Delsarte–Yudin bounds for 62 quaternionic lines on ℍP² with the Coulomb repulsion 1/r

N = 62 lines in quaternionic 3-space act as classical particles. Unit vectors x and y have the distance r = √(1 − |⟨x,y⟩|²). The energy E sums 1/r over all 1891 pairs, and E₀ is its minimum.

Bounds are rounded outwards (lower ones down, upper ones up). Gaps come from the printed bounds, and shares of the gap are rounded so that they add up.

With t = |⟨x,y⟩|², a pair has f(t) = 1/(1 − t)^(1/2). The zonal polynomials of ℍP² are P₁ = (3t − 1)/2, P₂ = (28t² − 21t + 3)/10, P₃ = (30t³ − 36t² + 12t − 1)/5, P₄ = (99t⁴ − 165t³ + 90t² − 18t + 1)/7, … By the addition theorem, each structure factor S_k = 1 + (1/31) Σ_pairs P_k(t) is a sum of squares. For h = Σ c_k P_k,
E = 1922 c₀ − 31 h(1) + Σ_pairs (f − h) + 31 Σ_(k≥1) c_k S_k,
so E₀ ≥ 1922 c₀ − 31 h(1) if h ≤ f and c₁, c₂, … ≥ 0.

Where should h touch f? The uniform moments are ⟨t^j⟩ = 1/3, 1/7, 1/14, 5/126, … If S₁ to S_m vanished, a particle's 61 partners would have Σ t^j = 62⟨t^j⟩ − 1 = 59/3, 55/7, 24/7, 92/63, … up to j = m. Rule m, the Gauss or Radau quadrature for these sums, puts w partners at each root t of a polynomial. As f's derivatives are nonnegative, its Hermite interpolant there is an h ≤ f. Each has c_k ≥ 0, and proves E₀ ≥ 31 Σ w f. The last column is the rule's own 1 + Σ w P_(m+1)(t), which no real configuration can make negative. All entries are calculated from the unrounded t and w.
m | polynomial | t (w) | f(t) | lower bound | S_(m+1)
1 | 183t − 59 | 0.322 (61) | 1.215 | 2297.2 | −4.2
2 | t(413t − 165) | 0 (11.77), 0.400 (49.23) | 1.000, 1.290 | 2334.26 | −1.7
3 | 1316t² − 777t + 81 | 0.135 (25.32), 0.455 (35.68) | 1.075, 1.355 | 2342.641 | 1.1
At m = 4, the rule has a root outside (0, 1). Rule 3 has S₅ = 1.8, S₆ = 0.51, S₇ = 0.87, S₈ = 1.3, S₉ = 0.95, and nothing negative up to k = 16, so by duality those degrees add nothing.

For an explicit h of degree 3, round the nodes to 0.15, 0.15, 0.45, 0.45 (doubled where h is tangent). Calculated unrounded and shown to 6 decimals, f's divided differences are
order 0: 1.084652, 1.084652, 1.3484, 1.3484
order 1: 0.638031, 0.879158, 1.225818
order 2: 0.803758, 1.155533
order 3: 1.172583
h = 1.084652 + 0.638031(t − 0.15) + 0.803758(t − 0.15)² + 1.172583(t − 0.15)²(t − 0.45)
= 0.99516 + 0.581585t − 0.075679t² + 1.172583t³
= 1.261966 + 0.740745 P₁ + 0.475507 P₂ + 0.19543 P₃.
Here f − h = (t − 0.15)²(t − 0.45)² f⁽⁴⁾(ξ)/24 ≥ 0, h(1) = 2.67365 and E₀ ≥ 2342.61.

The best of 547 numerical descents has, numerically, 62 inequivalent sites, with t from 0.012 to 0.570. Its verified energy gives 2342.641 ≤ E₀ ≤ 2343.599. Random positions average 2401.27, so the correlation energy (the amount that the upper bound saves) is 57.67. Relative to the correlation energy, the gap is 80% at degree 1, 16% at 2 and 1.7% at 3.

Of the remaining gap of 0.958, Σ (f − h) supplies 88.2% (all shares are uncertified, and from unrounded values). Here the trial's pairs are assigned to the relaxed optimum's nearest shell in t:
r | partners, relaxed | partners, trial | share of gap
0.738 | 35.7 | 35.65 | 53.0%
0.930 | 25.3 | 25.35 | 35.2%
The S_k supply 11.8%. Forbidding P_k at degree 3 adds the last column to the relative gap. A 0 means zero within the solvers' tolerance.
k | c_k | relaxed S_k | trial S_k | share of gap | loss
1 | 0.741 | 0 | 1.0×10⁻⁵ | under 0.1% | 589%
2 | 0.477 | 0 | 0.00089 | 1.4% | 79%
3 | 0.193 | 0 | 0.017 | 10.4% | 15%

No slack term can exceed the gap, so a ground state has every r ≥ 0.3 (by interval bounds on the last f − h; the trial's least is 0.655) and S₁ ≤ 0.958/(31c₁) ≤ 0.042.